Resonant atoms and molecules on the comb at filling 1

Each site of the infinite comb (a backbone of A sites, each with one B site hanging from it) holds any number of atoms a and molecules b, with n = n_a + 2n_b. An A site (1/2 of all) has 2 backbone bonds and 1 tooth bond, and a B site has 1 tooth bond.
H = −Σ_backbone K_ij − ½ Σ_tooth K_ij + Σ u_i, with K_ij = a_i†a_j + ½b_i†b_j + h.c. and u = 3n(n − 1) − 3n_b − ¾(b†a² + h.c.).
Bound e, the lowest energy per site at mean density ⟨n⟩ = 1.

Bounds and percentage ranges are rounded outwards (lower ends down, upper ends up), and the tail's coefficients down. Gaps and other percentages come from the printed numbers.

Anderson's bound writes H as a sum of overlapping cluster Hamiltonians h, each at least its lowest level. A chemical potential handles the density: replacing u by v = u − 2n shifts e by −2. Each h conserves N = Σ n, so small N can be diagonalized (levels at or near the minimum are rounded down, to certified floors). For the tail of large N, h is bounded by a sum of one-site floors, since ±K_ij ≤ n_i + n_j, and b†a² + h.c. ≤ 4n_b + ¼n_a(n_a − 1) gives u ≥ −(93/16)n + (45/16)n².
A backbone bond has h = −K₁₂ + 0.4(v₁ + v₂). On |b, 0⟩, |a, a⟩, |a², 0⟩ (symmetrized) it is [−0.9, 0, −0.3√2; 0, −1.6, −2; −0.3√2, −2, 0.8]. For N = 0…6 the lowest levels are 0, −1.8, −2.7563, −2.616, −1.573, 0.801, 4.269. For whole n the floor is 1.125n² − 4.125n ≥ 3n − 11.25 on each end, so h ≥ 3N − 22.5, which is at least −1.5 from N = 7 on.
A tooth bond, from A to B, has h = −½K₁₂ + 0.2v₁ + v₂. For N = 0…6 the lowest levels are 0, −2.143, −2.6886, −2.438, −1.695, 0.154, 2.819. For whole n the floor is 0.5625n² − 2.0625n ≥ 3n − 11.25 on A and 2.8125n² − 8.3125n ≥ 3n − 11.375 on B, so h ≥ 3N − 22.625, which is at least −1.625 from N = 7 on.
So e ≥ 2 + 1/2 × (−2.7563) + 1/2 × (−2.6886) ≥ −0.723.

For the star of bonds around an A site, let h be 0.7u − 1.3n at the centre, plus the mean of 0.3u − 0.64n − K over its 2 backbone neighbours, plus u − 1.94n − 0.5K for its tooth neighbour. For N = 0…7 the lowest levels are 0, −2.283, −3.827, −4.539, −4.948, −4.9473, −4.644, −4.014, and none is below −3.118 from there to N = 14. For whole n the floor is 1.96875n² − 6.86875n ≥ 3n − 11.8875 on the centre, 0.42187n² − 1.6919n ≥ 3n − 12.965 on each of 2 tips and 2.8125n² − 8.2525n ≥ 3n − 11.255 on one tip, so h ≥ 3N − 49.0725, which is at least −4.0725 from N = 15 on. The stars add up to H with u replaced by u − 1.94n, so e ≥ 1.94 + 1/2 × (−4.948) ≥ −0.534.

Trial states bound e from above. The best Gutzwiller product of one-site states that was found has probabilities P(0), P(1), … ≈ 0.165, 0.658, 0.169, 0.008, <0.001, … with |⟨a⟩| = 0.83 and |⟨b⟩| = 0.09 on A, and 0.052, 0.916, 0.032, <0.001, … with |⟨a⟩| = 0.42 and |⟨b⟩| = 0.03 on B. From its unrounded amplitudes, on-site energy 0.547 and hopping −0.871 give e ≤ −0.324. Products of clusters of 2 and 1 sites, holding 1/2 of the backbone bonds, give −0.352. Matrix-product states of bond dimension 2, 4, 8 and 12 give −0.410, −0.440, −0.444 and −0.444.

In the table, a cluster's bonds first have equal weights within a class, each with its share of its ends. Then each u, n and bond gets its own weight. The chemical potential is optimized for every entry. Sectors up to the listed N (lower for a row's smaller clusters) are certified one by one, on symmetric states, which hold the lowest level by Perron–Frobenius. An asterisk means that the tail's floor is reached, so a higher N could do better. Gaps from the reweighted bounds to −0.444 are relative to T = 0.882, the size of the hopping energy in the matrix-product state.
clusters | sites | N ≤ | states in the largest sector | e ≥ (equal) | e ≥ (reweighted) | gap | seconds
bonds | 2, 2 | 18 | 385 | −0.723 | −0.692* | 28% | 1
pairs of adjacent bonds of one class + tooth bonds | 3, 2 | 23 | 8155 | −0.639 | −0.595* | 17% | 6
stars | 4 | 14 | 7656 | −0.540 | −0.534 | 10% | 2
sections 2 sites long | 4 | 14 | 7280 | −0.616 | −0.616 | 20% | 0.6

Once averaged over the lattice's symmetries, a state has the same ⟨n⟩, ⟨u⟩ and ⟨K⟩ throughout each class, and reweighting exploits that. The optimum of the equally weighted stars has these uncertified averages:
part | averages | its best share of the class's u or K
α: 1 A site of degree 3 | ⟨n⟩ = 1.03, ⟨u⟩ = 0.85 | 0.70
β: 2 A sites of degree 1 | ⟨n⟩ = 0.99, ⟨u⟩ = 0.60 | 0.30
γ: 1 B site of degree 1 | ⟨n⟩ = 0.98, ⟨u⟩ = 0.13 | 1.00
2 backbone bonds α–β | ⟨K⟩ = 1.50 | 1.00
1 tooth bond α–γ | ⟨K⟩ = 0.91 | 1.00
After reweighting, ⟨u⟩ = 0.75 on A sites, ⟨u⟩ = 0.13 on B sites, ⟨K⟩ = 1.51 on backbone bonds and ⟨K⟩ = 0.87 on tooth bonds. Leaving the weights of n or of u unoptimized gives −0.535 or −0.538. With all weights free, also making equivalent sites agree on every P(n) up to n = 4 gives −0.532. At the reweighted optimum (−0.534) the 4-site cluster has N = 4 and 5 with weights 0.98 and 0.02. Thus −0.532 ≤ e ≤ −0.444, and the Gutzwiller bound is too high by 13% to 24% of T.

With the hopping scaled by s, using reweighted stars:
s | e ≥ | Gutzwiller e ≤
1/4 | −0.035 | 0.000
1/2 | −0.141 | −0.013
3/4 | −0.312 | −0.133
5/4 | −0.796 | −0.564
3/2 | −1.092 | −0.841
2 | −1.769 | −1.483
As e is concave in s, the true hopping energy at s = 1 is at least (−1.092 + 0.444)/0.5 = −1.296 and at most (−0.444 + 0.141)/0.5 = −0.606.